Which excitation classes a density-matrix bound needs: NCBO, (8e, 8o)

The model geometry is linear, with these bond lengths in Å: B–O 1.20; B–C 1.50; C–N 1.16. H is the Coulomb Hamiltonian of 8 electrons in the 8 natural orbitals of a ¹A₁ CASSCF/cc-pVDZ solution, with 9 inner orbitals (9 a₁) kept full. This finite model is defined by its integrals in double precision, and its lower bounds say nothing about the continuum.

Orbitals (C2v labels; main atomic weights):
1 (b₁), 2 (b₂): π(B–O); O 2p 69%, B 2p 26%
3 (b₁), 4 (b₂): π(C–N); N 2p 50%, C 2p 46%
5 (b₁), 6 (b₂): π*(C–N); N 2p 44%, C 2p 35%
7 (b₁), 8 (b₂): π*(B–O, B–C); B 2p 52%, O 2p 16%, non-valence 11%

The determinant Φ with occupations |22220000⟩ lies at −191.9111 hartree. E is H's lowest singlet eigenvalue, in millihartree (mEh) from there, and −E will be called the correlation energy. If operators are sorted by whether each index is filled or empty in Φ, which classes tighten the lower bound?

Energy bounds are rounded outwards (lower ones down, upper ones up). The gaps and percentages that follow come from the printed numbers.

⟨H⟩ is linear in the one- and two-electron density matrices (the moments), so its minimum under conditions that every state obeys is a lower bound, here certified in interval arithmetic. The minimizing moments are called the optimum. With annihilators a, occupations n = a†a and their total N, ⟨B†B⟩ ≥ 0 for any linear combination B of monomials aa (D), a†a† (Q) or a†a (G). For aaa (T1) or a†aa (T2), the three-electron terms cancel in ⟨B†B + BB†⟩ ≥ 0. The moments are spin-invariant, and obey the sum rules ⟨X(N − 8)⟩ = ⟨XS_z⟩ = 0 for X = 1 or a†a.

Full CI (900 ¹A₁ functions) gives a state Ψ with the leading weights |22220000⟩ 0.892, |22111100⟩ 0.020, |22022000⟩ 0.015, |22200200⟩ 0.015, |11220011⟩ 0.0078, |02220020⟩ 0.0051 and occupations 1.956, 1.956, 1.930, 1.930, 0.076, 0.076, 0.038, 0.038. Ψ proves E ≤ −159.758 and is numerically exact, so a lower bound's gap to that is its own slack. DQG gives E ≥ −168.14 in 0.3 s, a gap of 8.382 mEh, or 5.2% of the correlation energy.

Write o for an annihilator on the filled orbitals 1, 2, 3 and 4, and v for one on the empty 5, 6, 7 and 8. The column Φ has ⟨B†B⟩, or ⟨B†B + BB†⟩, in Φ for a monomial B on distinct spin orbitals. Moments are uncertified. Barring one class of monomials from the B of DQG gives:
class | monomials | Φ | E ≥ without it | factor on the gap
oo (D) | C(8,2) = 28 | 1 | −171.26 | ×1.37
ov (D) | 8×8 = 64 | 0 | −169.57 | ×1.17
vv (D) | C(8,2) = 28 | 0 | −171.26 | ×1.37
o†o† (Q) | C(8,2) = 28 | 0 | −170.50 | ×1.28
o†v† (Q) | 8×8 = 64 | 0 | −168.80 | ×1.08
v†v† (Q) | C(8,2) = 28 | 1 | −170.50 | ×1.28
o†o (G) | 8×8 = 64 | 0 | −1484 | ×158
o†v (G) | 8×8 = 64 | 0 | −657 | ×59.3
v†o (G) | 8×8 = 64 | 1 | −651 | ×58.6
v†v (G) | 8×8 = 64 | 0 | −1465 | ×156

Without vv, the optimum violates D, for example on orbitals 3 [π(C–N)] and 5 [π*(C–N)]. Take B₁ = a₃↓a₃↑ and B₂ = a₅↓a₅↑.
rounded mean of | Ψ | optimum
B₁†B₁ = n₃↑n₃↓ | 0.9509 | 0.9504
B₂†B₂ = n₅↑n₅↓ | 0.0196 | 0.0190
B₁†B₂ = a†₃↑a†₃↓a₅↓a₅↑ | −0.1266 | −0.1428
In the last column the cross term's size exceeds the Cauchy–Schwarz limit √(0.9504×0.0190) = 0.1344. For B = B₁ + 6B₂, ⟨B†B⟩ = 0.9504 + 36×0.0190 − 12×0.1428 = −0.0792, against 0.1373 in Ψ.

Without o†o†, the optimum violates Q, for example on orbitals 1, 2 [π(B–O)], 3, 4 [π(C–N)] and 5, 6 [π*(C–N)]. Take B₁ = a†₅↑a†₆↑, B₂ = a†₃↑a†₄↑ and B₃ = a†₁↑a†₂↑.
rounded mean of | Ψ | optimum
B₁†B₁ = (1−n₅↑)(1−n₆↑) = 1 − n₅↑ − n₆↑ + n₅↑n₆↑ | 0.9295 | 0.9244
B₂†B₂ = (1−n₃↑)(1−n₄↑) = 1 − n₃↑ − n₄↑ + n₃↑n₄↑ | 0.0055 | 0.0085
B₃†B₃ = (1−n₁↑)(1−n₂↑) = 1 − n₁↑ − n₂↑ + n₁↑n₂↑ | 0.0036 | 0.0041
B₁†B₂ = a₆↑a₅↑a†₃↑a†₄↑ = a†₃↑a†₄↑a₆↑a₅↑ | −0.0535 | −0.0699
B₁†B₃ = a₆↑a₅↑a†₁↑a†₂↑ = a†₁↑a†₂↑a₆↑a₅↑ | 0.0176 | 0.0364
B₂†B₃ = a₄↑a₃↑a†₁↑a†₂↑ = a†₁↑a†₂↑a₄↑a₃↑ | −0.0007 | 0.0025
For B = B₁ + 7B₂ − 7B₃, the last column gives ⟨B†B⟩ = 0.9244 + 49×0.0085 + 49×0.0041 − 14×0.0699 − 14×0.0364 − 98×0.0025 = −0.1914, against 0.4486 in Ψ.

Without o†o, the optimum violates G, for example on orbitals 1 [π(B–O)] and 4 [π(C–N)]. For B = a†₁↑a₄↓, B†B = (1−n₁↑)n₄↓ = n₄↓ − n₁↑n₄↓ has the mean 0.021 in Ψ, but −0.114 in that optimum.

Now add one three-index class to DQG. An eigenvalue is the least value of a condition's mean square over B with coefficients of norm 1, here at the DQG optimum (– if above −10⁻⁵).
class | monomials | Φ | eigenvalue | E ≥ | gap closed
ooo (T1) | C(8,3) = 56 | 1 | – | −168.14 | 0%
oov (T1) | C(8,2)×8 = 224 | 0 | −0.0065 | −166.60 | 18%
ovv (T1) | 8×C(8,2) = 224 | 0 | −0.0075 | −166.50 | 20%
vvv (T1) | C(8,3) = 56 | 1 | – | −168.14 | 0%
o†oo (T2) | 8×C(8,2) = 224 | 0 | −0.00060 | −168.14 | 0%
o†ov (T2) | 8×8×8 = 512 | 0 | −0.0083 | −166.78 | 16%
o†vv (T2) | 8×C(8,2) = 224 | 1 | – | −168.14 | 0%
v†oo (T2) | 8×C(8,2) = 224 | 1 | – | −168.14 | 0%
v†ov (T2) | 8×8×8 = 512 | 0 | −0.0061 | −165.98 | 26%
v†vv (T2) | 8×C(8,2) = 224 | 0 | – | −168.14 | 0%

Within v†ov, the DQG optimum violates T2, for example on orbitals 4 [π(C–N)], 6 [π*(C–N)] and 7, 8 [π*(B–O, B–C)]. Take B₁ = a†₇↑a₈↑a₄↑ and B₂ = a†₇↑a₆↑a₄↑ (braces are anticommutators).
rounded mean of | Ψ | DQG
{B₁†, B₁} = n₄↑(1−n₇↑)n₈↑ + (1−n₄↑)n₇↑(1−n₈↑) = n₇↑ − n₄↑n₇↑ + n₄↑n₈↑ − n₇↑n₈↑ | 0.0135 | 0.0093
{B₂†, B₂} = n₄↑n₆↑(1−n₇↑) + (1−n₄↑)(1−n₆↑)n₇↑ | 0.0076 | 0.0072
{B₁†, B₂} = [n₄↑(1−n₇↑) − (1−n₄↑)n₇↑]a†₈↑a₆↑ = (n₄↑ − n₇↑)a†₈↑a₆↑ | −0.0077 | −0.0091
In the last column the cross term's size exceeds the Cauchy–Schwarz limit √(0.0093×0.0072) = 0.0082. For B = B₁ + B₂, ⟨B†B + BB†⟩ = 0.0093 + 0.0072 − 2×0.0091 = −0.0017, against 0.0057 in Ψ. Alone, this 2×2 block gains next to nothing.

Two classes in the same B also bring their cross terms. The best six of the 21 pairs within T1 or T2:
pair | their separate shares | E ≥ | gap closed
o†ov with v†vv | 16% and 0% | −165.21 | 35%
o†ov with v†ov | 16% and 26% | −165.33 | 34%
o†oo with v†ov | 0% and 26% | −165.39 | 33%
oov with ovv | 18% and 20% | −165.53 | 31%
o†vv with v†ov | 0% and 26% | −165.54 | 31%
v†ov with v†vv | 26% and 0% | −165.83 | 28%

Across o†ov and v†vv, the DQG optimum violates T2, for example on orbitals 1, 2 [π(B–O)], 3, 4 [π(C–N)], 6 [π*(C–N)] and 7, 8 [π*(B–O, B–C)]. Take B₁ = a†₇↓a₈↑a₆↑, B₂ = a†₁↓a₈↑a₂↑ and B₃ = a†₃↓a₆↑a₄↑, with {B₂†, B₃} = 0.
rounded mean of | Ψ | DQG
{B₁†, B₁} = n₆↑(1−n₇↓)n₈↑ + (1−n₆↑)n₇↓(1−n₈↑) = n₇↓ − n₆↑n₇↓ + n₆↑n₈↑ − n₇↓n₈↑ | 0.0133 | 0.0091
{B₂†, B₂} = (1−n₁↓)n₂↑n₈↑ + n₁↓(1−n₂↑)(1−n₈↑) | 0.0057 | 0.0070
{B₃†, B₃} = (1−n₃↓)n₄↑n₆↑ + n₃↓(1−n₄↑)(1−n₆↑) | 0.0043 | 0.0031
{B₁†, B₂} = [n₈↑ + (1−n₈↑)]a†₁↓a†₆↑a₇↓a₂↑ = a†₁↓a†₆↑a₇↓a₂↑ | −0.0053 | −0.0057
{B₁†, B₃} = −[n₆↑ + (1−n₆↑)]a†₃↓a†₈↑a₇↓a₄↑ = −a†₃↓a†₈↑a₇↓a₄↑ | 0.0024 | 0.0051
For B = B₁ + B₂ − B₃, the last column gives ⟨B†B + BB†⟩ = 0.0091 + 0.0070 + 0.0031 − 2×0.0057 − 2×0.0051 = −0.0024, against 0.0079 in Ψ. Alone, this 3×3 block gains next to nothing.

Across o†ov and v†ov, the DQG optimum violates T2, for example on orbitals 1, 2 [π(B–O)], 4 [π(C–N)], 5, 6 [π*(C–N)] and 8 [π*(B–O, B–C)]. Take B₁ = a†₅↓a₆↑a₂↑, B₂ = a†₁↓a₆↑a₂↑, B₃ = a†₅↓a₈↑a₂↑ and B₄ = a†₁↓a₆↑a₄↑, with {B₃†, B₄} = 0.
rounded mean of | Ψ | DQG
{B₁†, B₁} = n₂↑(1−n₅↓)n₆↑ + (1−n₂↑)n₅↓(1−n₆↑) = n₅↓ − n₂↑n₅↓ + n₂↑n₆↑ − n₅↓n₆↑ | 0.022935 | 0.023508
{B₂†, B₂} = (1−n₁↓)n₂↑n₆↑ + n₁↓(1−n₂↑)(1−n₆↑) | 0.010819 | 0.012917
{B₃†, B₃} = n₂↑(1−n₅↓)n₈↑ + (1−n₂↑)n₅↓(1−n₈↑) | 0.004331 | 0.005203
{B₄†, B₄} = (1−n₁↓)n₄↑n₆↑ + n₁↓(1−n₄↑)(1−n₆↑) | 0.006648 | 0.003936
{B₁†, B₂} = −[n₂↑n₆↑ − (1−n₂↑)(1−n₆↑)]a†₁↓a₅↓ = (1 − n₂↑ − n₆↑)a†₁↓a₅↓ | 0.000585 | −0.000970
{B₁†, B₃} = [n₂↑(1−n₅↓) − (1−n₂↑)n₅↓]a†₆↑a₈↑ = (n₂↑ − n₅↓)a†₆↑a₈↑ | 0.007116 | 0.010008
{B₁†, B₄} = [n₆↑ + (1−n₆↑)]a†₁↓a†₂↑a₅↓a₄↑ = a†₁↓a†₂↑a₅↓a₄↑ | −0.000541 | −0.001802
{B₂†, B₃} = −[n₂↑ + (1−n₂↑)]a†₅↓a†₆↑a₈↑a₁↓ = −a†₅↓a†₆↑a₈↑a₁↓ | 0.000584 | 0.001875
{B₂†, B₄} = [(1−n₁↓)n₆↑ − n₁↓(1−n₆↑)]a†₂↑a₄↑ = −(n₁↓ − n₆↑)a†₂↑a₄↑ | −0.001879 | −0.003021
For B = 5B₁ + 3B₂ − 11B₃ + 5B₄, the last column gives ⟨B†B + BB†⟩ = 25×0.023508 + 9×0.012917 + 121×0.005203 + 25×0.003936 − 30×0.000970 − 110×0.010008 − 50×0.001802 − 66×0.001875 − 30×0.003021 = −0.002544, against 0.473823 in Ψ. Alone, this 4×4 block gains next to nothing.

From the best pair, classes are added according to the eigenvalue that they expose at the last optimum.
added | eigenvalue | spin-adapted operators | E ≥ | gap over −E | DQG gap closed | seconds
o†ov, v†vv | −0.0098 | 280 | −165.21 | 3.4% | 35% | 0.5
v†oo | −0.0035 | 368 | −163.63 | 2.4% | 54% | 0.7
v†ov | −0.0023 | 560 | −162.09 | 1.5% | 72% | 1.7
o†oo | −0.00041 | 648 | −161.539 | 1.1% | 79% | 2.5
o†vv | −0.00026 | 736 | −161.279 | 0.95% | 82% | 3.4
ooo, oov, ovv, vvv | not calculated | 960 | −161.279 | 0.95% | 82% | 3.6

With 29% of the operators, o†ov and v†vv bring 43% of what all of T1 and T2 bring.